Is there a gap in a four-state chain with the moves 01 ↔ 02, 03 ↔ 21, 10 ↔ 20 and 31 ↔ 32?

Each site of an infinite chain has the states |0⟩, |1⟩, |2⟩, |3⟩, and H = Σhᵢ, where hᵢ acts on 2 consecutive sites as P₁ + P₂ + P₃ + P₄ + 2P₅, with orthogonal projectors on
P₁: |01⟩ − |02⟩
P₂: 2|03⟩ − 3|21⟩
P₃: 2|10⟩ − 3|20⟩
P₄: 2|31⟩ − |32⟩
P₅: |30⟩
Bound Δ, the infimum of the positive spectrum over all finite defects and domain walls between zero-energy states.

All bounds are rounded outwards (lower ones down, upper ones up). The percentage width comes from the printed bounds.

The moves conserve the count N(1) + N(2) + 2N(3). Up to period 3, the repeating patterns on which no term acts are 0, 1, 2 and 3.

Upper bounds. H maps a finite defect in such patterns only to other shapes and positions of it, and any positive level among these is at least Δ. A search of hundreds of defects for low levels gave these examples:
- …000 222… and …000 1 222… form a closed class, which stays in place. On it 2H = [[1,−1], [−1,1]]. Here there is 1 zero mode, and the next level is 1.
- …000 1 000… and …000 2 000… form a closed class, which stays in place. On it 26H = [[21,−25], [−25,31]]. Here the lowest level is (26 − 5√26)/26 ≤ 0.01942.
- …000 10 333…, …000 20 333…, …000 121 333… and …000 221 333… form a closed class, which stays in place. On it 26H = [[29,−25,−12,0], [−25,39,0,−12], [−12,0,31,−13], [0,−12,−13,31]]. Here the lowest level is at most 0.0144990, a root of 338x³ − 1352x² + 1261x − 18.

On 3 sites, h₁+h₂ splits the strings on which it acts into connected classes. Those with the lowest nonzero levels are:
001 002 (and 10 more with this spectrum): [[1,−1], [−1,1]]/2, eigenvalues 0, 1
003 011 021: [[8,0,−12], [0,13,−13], [−12,−13,31]]/26, characteristic polynomial x(26x² − 52x + 17), eigenvalues 0, (26 − 3√26)/26, (26 + 3√26)/26
010 020: [[21,−25], [−25,31]]/26, characteristic polynomial 26x² − 52x + 1, eigenvalues (26 − 5√26)/26, (26 + 5√26)/26
030 210 220: [[30,−6,0], [−6,13,−6], [0,−6,9]]/13, characteristic polynomial 169x³ − 676x² + 705x − 162, eigenvalues 0.320, 1.21, 2.47
031 032 211 212 (and 1 more with this spectrum): [[72,−26,−30,0], [−26,33,0,−30], [−30,0,45,0], [0,−30,0,45]]/65, characteristic polynomial x(x − 1)(13x² − 26x + 9), eigenvalues 0, (13 − 2√13)/13, 1, (13 + 2√13)/13
101 102 201 202: [[21,−13,−12,0], [−13,21,0,−12], [−12,0,31,−13], [0,−12,−13,31]]/26, eigenvalues 0, 1 (×2), 2
130 (and 3 more with this spectrum): 2
303 311 321: [[150,0,−30], [0,52,−26], [−30,−26,58]]/65, characteristic polynomial 65x³ − 260x² + 276x − 72, eigenvalues 0.390, 1.16, 2.45
310 320: [[72,−56], [−56,58]]/65, characteristic polynomial 65x² − 130x + 16, eigenvalues (65 − 7√65)/65, (65 + 7√65)/65

Lower bounds. Let εₘ be the least nonzero level of m consecutive terms with open ends. Terms more than 1 apart commute, so their products are ≥ 0, and ‖h‖ ≤ 2. Squaring the block and adding its translates, as Knabe did, then gives Δ ≥ (mεₘ − 2)/(m − 1), which no length below makes positive. More flexibly, a semidefinite program makes Σᵢⱼhᵢhⱼ/(m − |i − j|) − γΣhᵢ/m + Y⊗1 − 1⊗Y ≥ 0 on the block, where Y acts on the excited states of m − 1 terms, within each class of strings that they connect. Over all translates Y cancels and only distant products are missing, so H² ≥ γH and Δ ≥ γ.
m | largest matrix | εₘ ≥ | in the class of | unknowns in Y | γ | seconds
2 | 4 | 0.0194 | 010 | 5 | fails (≈ −0.40) | 0.03
3 | 8 | 0.0144 | 0103 | 57 | 0.0101 | 0.3
4 | 16 | 0.0144 | 00103 | 438 | 0.0144989 | 0.7
5 | 34 | 0.0144 | 000103 | – | not run | 0.3
6 | 68 | 0.0144 | 0000103 | – | not run | 1

What mattered at m = 4. Each version of that inequality is limited by a worst block state (uncertified), whose products at distance 0, 1, … add up to about the best γ, in units of its energy. With Y = 0 it has 21, 37, 29, 13% of its energy on successive terms (averaged over degenerate states), whereas Y forces equal shares.
version | % of its energy in the leading parts of h | products by distance | γ
Y = 0 | P₁: 50, P₃: 50 | 1.000, −1.307, ≈0, ≈0 | none
no products beyond distance 1 | P₃: 37, P₄: 36, P₂: 24, P₅: 2, the rest: 1 | 1.017, −1.165 | none
full | P₃: 54, P₁: 41, P₂: 5 | 1.0000, −1.0667, 0.0812, ≈0 | 0.0144989

So 0.0144989 ≤ Δ ≤ 0.0144990, a width of under 0.001% of the upper bound.